From density inequalities to an energy bound: U⁷⁷⁺

U⁷⁷⁺ (phosphorus-like uranium) has 15 electrons and a fixed nucleus, with H = Σᵢ(−½∇ᵢ² − 92/rᵢ) + W (continuum, nonrelativistic, atomic units), where W sums 1/rᵢⱼ over 105 pairs. A state with density ρ has kinetic energy T ≥ K∫ρ^(5/3) with K = 2.235 (Lieb–Thirring, with Frank, Hundertmark, Jex and Nam's constant), and ⟨W⟩ ≥ D(ρ) − C∫ρ^(4/3) with C = 1.68 (Lieb–Oxford), where D is the Hartree energy. Use them to bound U⁷⁷⁺'s lowest energy E.

Bounds are rounded outwards (lower ones down, upper ones up). Gaps and percentages come from the printed numbers.

The Hartree–Fock determinant [Ne] 3s² 3p³ ⁴S° gives E ≤ −18031. It has T = 18031 against K∫ρ^(5/3) = 13056, and a repulsion 184 below its Hartree energy against the allowance C∫ρ^(4/3) = 388 (ρ spherically averaged). So Lieb–Thirring gives away 4975, or 28% of T, and Lieb–Oxford 204.

Without W, Lieb–Thirring gives E ≥ −1.471 × 92² × 15^(1/3) ≥ −30706, where the exact shells give −92²(2/2 + 8/8 + 5/18) ≥ −19280. To keep W, use D(ρ) ≥ ∫Vρ − D(σ), which drops D(ρ − σ) ≥ 0. Here σ is a sum of Gaussians of charges q and radii a, with the potential V = Σq erf(r/a)/r. Then E ≥ 15μ − D(σ) + ∫min[Kρ^(5/3) − Cρ^(4/3) − (92/r − V + μ)ρ], minimized over ρ at each point. With (q, a) = (0.14, 0.0016), (0.91, 0.0077), (3.3, 0.023), (10.6, 0.06) and μ = −530, E ≥ −29202. That is still 9922 below the bare shells.

Instead, apply Lieb–Thirring only to a share ε of T, just to tame the concave term, and keep the rest exact. As f(ρ) = εKρ^(5/3) − Cρ^(4/3) ≥ −C²ρ/(4εK), that costs about εT + 15C²/(4εK) = 18031ε + 4.74/ε, which suggests ε ≈ 0.016. The full bound is best at ε = 0.016, which leaves 15 electrons in h = −0.492∇² − 92/r + V − C²/(0.064K), a shift of about 19.7. Then (q, a) = (1.3, 0.0097), (6.8, 0.042), (6.8, 0.12) gives D(σ) ≤ 1387.1 (the unrounded sum of self-energies near 69.5, 439, 154 and cross terms near 231, 82.9, 410) and, per electron, the lower bounds 1s² −3996.5, 2s² −905.4, 2p⁶ −886.5, 3s² −389.3, 3p³ −382.2, so E ≥ −17048.0 − 1387.1 ≥ −18436.

A better line under f is a tangent to its convex envelope g, taken at the local value of σ: f(ρ) ≥ g(σ) + g′(σ)(ρ − σ). For ε = 0.021, g = f above ρ = (C/(2εK))³ = 5733, where the determinant has about 4.9 electrons. Now h = −0.4895∇² − 92/r + V + g′(σ), with (q, a) = (0.15, 0.0049), (1.2, 0.011), (6.8, 0.042), (6.8, 0.12). The tables give its terms at a few radii (adding V's parts as rounded), and then its filled levels beside the unscreened ones.

r | σ | V | g′(σ)
0.01 | 90700 | 15 + 96 + 179 + 64 = 354 | 57.3
0.02 | 19800 | 7 + 59 + 170 + 63 = 299 | −3.35
0.05 | 4590 | 3 + 24 + 123 + 60 = 210 | −15.0
0.1 | 410 | 1 + 12 + 68 + 52 = 133 | −15.0
0.2 | 43.9 | 0.7 + 6.0 + 34.0 + 33.4 = 74.1 | −15.0

subshell | electrons | −92²/(1.958n²) | determinant's orbital energy | level ≥
1s | 2 | −4323 | −3972 | −3956.6
2s | 2 | −1081 | −894 | −899.7
2p | 6 | −1081 | −874 | −883.6
3s | 2 | −480 | −372 | −384.9
3p | 3 | −480 | −366 | −378.5

With D(σ) ≤ 1399.6 (the unrounded sum of self-energies near 1.83, 52.2, 439, 154 and cross terms near 16.9, 27.2, 9.58, 212, 76.4, 410) and ∫[σg′(σ) − g(σ)] ≤ 72.1, E ≥ −16919.5 − 1399.6 − 72.1 ≥ −18392. Other shares, with σ refitted, give:

ε | constant shift: E ≥ | tangent: E ≥ | gain
0.005 | −18885 | −18885 | none
0.01 | −18502 | −18496 | 6
0.04 | −18710 | −18451 | 259
0.08 | −19460 | −18654 | 806

Evaluating each step in the determinant splits the gap (uncertified):

step | constant, ε = 0.016 | tangent, ε = 0.021
Lieb–Oxford | 204.0 | 204.0
Lieb–Thirring on εT | 79.6 | 104.5
replacing f by a line | 116.8 | 48.6
D(ρ − σ) | 0.2 | 0.1
the rest (orbital relaxation, mesh and rounding) | 4.4 | 3.8

The pointwise, constant and tangent bounds miss the determinant by 62%, 2.2% and 2.0% of its energy. In the last, Lieb–Oxford causes 57% of the gap. The bound −18392 closes 71% of the bare shells' gap. Onsager's smearing, which needs no share of T, gives the best bound, E ≥ −18193. The pointwise, constant and tangent bounds took 0.5, 0.6 and 3 seconds, but the constant one started from the σ of Onsager's bound, which took 2.